Density-matrix bounds for Al₂O as the Al1–O bond stretches, (6e, 6o)

The model geometry is linear, with these bond lengths in Å: each Al–O 1.72. From there Al1–O is set to r = 1.5, 1.72, 2.1, 2.5, 2.9, 3.4 and 4.3 Å, the pieces moving rigidly. At each point H is the Coulomb Hamiltonian of 6 electrons in the 6 natural orbitals of a ¹A₁ CASSCF/cc-pVDZ solution, with 14 inner orbitals (9 a₁, 2 b₁, 3 b₂) kept full. This finite model is defined by its integrals in double precision, and its lower bounds say nothing about the continuum.

Orbitals at 1.72 Å (C2v labels; main atomic weights; outer means beyond the valence shells):
1 (a₁): σ(Al1–O); O 2p 72%, Al1 3s 10%
2 (b₁): O 2pπ
3 (a₁): σ on Al1; Al1 3s 76%, Al1 3p 19%
4 (b₂): Al1 3pπ
5 (b₁): partly outer O pπ
6 (a₁): σ*(Al1–O); Al1 3p 39%, O 2p 13%, Al1 3s 11%, non-valence 26%

E(r) is H's lowest singlet eigenvalue, in millihartree (mEh) from −558.798 hartree. The correlation energy will mean its depth below the restricted Hartree–Fock solution of H that is reached from Φ, the closed-shell determinant of these orbitals with most weight in that state. How do the lower bounds hold up along this path, and do MP2 or coupled cluster fall below them?

Energy bounds are rounded outwards (lower ones down, upper ones up), and MP2, CCSD and CCSD(T) energies towards E. The bounds' gaps, and the percentages that follow, come from the printed numbers.

⟨H⟩ is linear in the one- and two-electron density matrices (the moments), so its minimum under conditions that every state obeys is a lower bound, here certified in interval arithmetic. The minimizing moments are called the optimum. With annihilators a, occupations n = a†a and their total N, ⟨B†B⟩ ≥ 0 for any linear combination B of monomials aa (D), a†a† (Q) or a†a (G). For aaa (T1) or a†aa (T2), the three-electron terms cancel in ⟨B†B + BB†⟩ ≥ 0. The moments are spin-invariant, and obey the sum rules ⟨X(N − 6)⟩ = ⟨XS_z⟩ = 0 for X = 1 or a†a.

Full CI gives the trial state Ψ (¹A₁), which is numerically exact, so the gaps below are the lower bounds' own slack.
r | natural occupations | weight of Φ | correlation energy | E ≤
1.5 Å | 1.98 1.98 1.93 0.07 0.02 0.02 | 0.95 | 62.3 | −27.921
1.72 Å | 1.98 1.98 1.93 0.07 0.02 0.02 | 0.94 | 64.6 | −64.317
2.1 Å | 1.98 1.97 1.93 0.07 0.03 0.03 | 0.94 | 71.4 | −32.988
2.5 Å | 1.97 1.97 1.93 0.07 0.03 0.03 | 0.93 | 76.1 | 21.132
2.9 Å | 1.96 1.96 1.93 0.06 0.04 0.04 | 0.93 | 78.5 | 66.390
3.4 Å | 1.96 1.96 1.94 0.06 0.04 0.04 | 0.93 | 80.0 | 108.078
4.3 Å | 1.96 1.95 1.94 0.06 0.05 0.04 | 0.93 | 80.3 | 154.921

Lower bounds, with each gap as a share of the correlation energy:
r | DQ | DQG | DQG+T1 | DQG+T1+T2
1.5 Å | −139.5 (179%) | −28.796 (1.4%) | −28.328 (0.65%) | −28.007 (0.14%)
1.72 Å | −186.8 (190%) | −65.713 (2.2%) | −64.873 (0.86%) | −64.428 (0.17%)
2.1 Å | −175.1 (199%) | −34.960 (2.8%) | −33.783 (1.1%) | −33.196 (0.29%)
2.5 Å | −162.8 (242%) | 18.53 (3.4%) | 20.101 (1.4%) | 20.833 (0.39%)
2.9 Å | −192 (329%) | 63.40 (3.8%) | 65.201 (1.5%) | 66.025 (0.46%)
3.4 Å | −229 (421%) | 104.79 (4.1%) | 106.777 (1.6%) | 107.660 (0.52%)
4.3 Å | −193 (433%) | 151.92 (3.7%) | 153.629 (1.6%) | 154.541 (0.47%)
mean seconds | 0.08 | 0.2 | 0.3 | 0.8

Next is the DQG optimum, uncertified. An eigenvalue is the least value of a condition's mean square over B with coefficients of norm 1 (– if above −10⁻⁵).
r | DQG gap | largest difference from Ψ's occupations | T1 eigenvalue | T2 eigenvalue | gap closed by T1
1.5 Å | 0.875 | 0.0010 | −0.0015 | −0.0023 | 53%
1.72 Å | 1.396 | 0.0019 | −0.0026 | −0.0034 | 60%
2.1 Å | 1.972 | 0.0032 | −0.0026 | −0.0039 | 60%
2.5 Å | 2.602 | 0.0048 | −0.0043 | −0.0056 | 60%
2.9 Å | 2.99 | 0.0067 | −0.0058 | −0.0077 | 60%
3.4 Å | 3.288 | 0.012 | −0.0074 | −0.010 | 60%
4.3 Å | 3.001 | 0.013 | −0.0073 | −0.0091 | 57%

At 1.72 Å, Ψ has the leading weights |222000⟩ 0.944, |220200⟩ 0.035, |112011⟩ 0.0075 (digits are occupations of that point's natural orbitals, in order). The DQG optimum violates T2, for example on orbitals 2 [O 2pπ], 3 [σ on Al1], 4 [Al1 3pπ], 5 [partly outer O pπ] and 6 [σ*(Al1–O)]. Take B₁ = a†₅↓a₆↑a₄↑ and B₂ = a†₂↓a₄↑a₃↑ (braces are anticommutators).
rounded mean of | Ψ | DQG
{B₁†, B₁} = n₄↑(1−n₅↓)n₆↑ + (1−n₄↑)n₅↓(1−n₆↑) = n₅↓ − n₄↑n₅↓ + n₄↑n₆↑ − n₅↓n₆↑ | 0.0086 | 0.0065
{B₂†, B₂} = (1−n₂↓)n₃↑n₄↑ + n₂↓(1−n₃↑)(1−n₄↑) | 0.0006 | −0.0001
{B₁†, B₂} = −[n₄↑ + (1−n₄↑)]a†₂↓a†₆↑a₅↓a₃↑ = −a†₂↓a†₆↑a₅↓a₃↑ | 0.0019 | 0.0031
The last column's −0.0001 for B₂ is already impossible, and the cross term makes it worse. For B = B₁ − 2B₂, ⟨B†B + BB†⟩ = 0.0065 − 4×0.0001 − 4×0.0031 = −0.0063, against 0.0034 in Ψ. Alone, this 2×2 block gives E ≥ −65.637, closing 5.4% of the gap.

That optimum also violates T1, for example on orbitals 2 [O 2pπ], 3 [σ on Al1], 4 [Al1 3pπ], 5 [partly outer O pπ] and 6 [σ*(Al1–O)]. Take B₁ = a₆↓a₄↑a₂↑ and B₂ = a₅↑a₄↑a₃↓.
rounded mean of | Ψ | DQG
{B₁†, B₁} = n₂↑n₄↑n₆↓ + (1−n₂↑)(1−n₄↑)(1−n₆↓) = 1 − n₂↑ − n₄↑ − n₆↓ + n₂↑n₄↑ + n₂↑n₆↓ + n₄↑n₆↓ | 0.0087 | 0.0062
{B₂†, B₂} = n₃↓n₄↑n₅↑ + (1−n₃↓)(1−n₄↑)(1−n₅↑) | 0.0006 | 0.0000
{B₁†, B₂} = [n₄↑ + (1−n₄↑)]a†₂↑a†₆↓a₅↑a₃↓ = a†₂↑a†₆↓a₅↑a₃↓ | −0.0019 | −0.0031
In the last column B₂ has a mean square of about zero, which by Cauchy–Schwarz leaves no room for such a cross term. For B = B₁ + 2B₂, ⟨B†B + BB†⟩ = 0.0062 + 4×0.0000 − 4×0.0031 = −0.0062, against 0.0035 in Ψ. Alone, this 2×2 block gives E ≥ −65.639, closing 5.3% of the gap.

At 3.4 Å, where the DQG gap is largest in mEh, Ψ has the leading weights |222000⟩ 0.931, |220200⟩ 0.026, |112011⟩ 0.014. The DQG optimum violates T2, for example on orbitals 2 [π(Al2–O)], 5 [σ*(Al1–O)] and 6 [π*(Al2–O)]. For B = a†₅↓a₆↑a₂↑, {B†, B} = n₂↑(1−n₅↓)n₆↑ + (1−n₂↑)n₅↓(1−n₆↑) = n₅↓ − n₂↑n₅↓ + n₂↑n₆↑ − n₅↓n₆↑ has the rounded mean 0.000 in Ψ, but −0.004 in that optimum. Alone, this inequality gives E ≥ 105.15, closing 11% of the gap.

That optimum also violates T1, for example on orbitals 3 [σ on Al1], 4 [Al1 3pπ] and 5 [σ*(Al1–O)]. For B = a₅↑a₄↓a₃↑, {B†, B} = n₃↑n₄↓n₅↑ + (1−n₃↑)(1−n₄↓)(1−n₅↑) = 1 − n₃↑ − n₄↓ − n₅↑ + n₃↑n₄↓ + n₃↑n₅↑ + n₄↓n₅↑ has the rounded mean 0.000 in Ψ, but −0.004 in that optimum. Alone, this inequality gives E ≥ 105.07, closing 8.5% of the gap.

At 4.3 Å, Ψ has the leading weights |222000⟩ 0.932, |220200⟩ 0.027, |112011⟩ 0.016. The DQG optimum violates T1, for example on orbitals 3 [Al1 3sσ], 4 [Al1 3pπ] and 6 [σ*(Al–O)]. For B = a₆↓a₄↑a₃↑, {B†, B} = n₃↑n₄↑n₆↓ + (1−n₃↑)(1−n₄↑)(1−n₆↓) = 1 − n₃↑ − n₄↑ − n₆↓ + n₃↑n₄↑ + n₃↑n₆↓ + n₄↑n₆↓ has the rounded mean 0.000 in Ψ, but −0.004 in that optimum. Alone, this inequality, the better of two tried, gives E ≥ 152.41, closing 16% of the gap.

MP2, CCSD (iterated from the CISD amplitudes) and CCSD(T) are floating-point values for the same H, on the restricted Hartree–Fock solution that Φ relaxes to.
r | HOMO–LUMO gap (hartree) | MP2 | CCSD | CCSD(T)
1.5 Å | 0.46 | −12.5 | −27.819 | −27.845
1.72 Å | 0.46 | −48.9 | −64.11 | −64.198
2.1 Å | 0.46 | −16.9 | −32.64 | −32.790
2.5 Å | 0.46 | 36.8 | 21.64 | 21.40
2.9 Å | 0.40 | 81.3 | 67.02 | 66.71
3.4 Å | 0.35 | 121.9 | 108.82 | 108.43
4.3 Å | 0.28 | 168.1 | 155.66 | 155.27
All the values shown lie above the upper bounds, and so above E.

One point's lower bound and another's upper bound enclose E(4.3 Å) − E(1.72 Å), which the trial energies put at 219.238.
conditions | at least | at most | width over that
DQG | 151.92 − (−64.317) = 216.237 | 154.921 − (−65.713) = 220.634 | 2.0%
DQG+T1 | 153.629 − (−64.317) = 217.946 | 154.921 − (−64.873) = 219.794 | 0.84%
DQG+T1+T2 | 154.541 − (−64.317) = 218.858 | 154.921 − (−64.428) = 219.349 | 0.22%
DQG proves that 1.72 Å is the lowest of these points in this orbital space, whereas DQ cannot rule out 1.5 Å, 2.1 Å, 2.5 Å, 2.9 Å, 3.4 Å or 4.3 Å.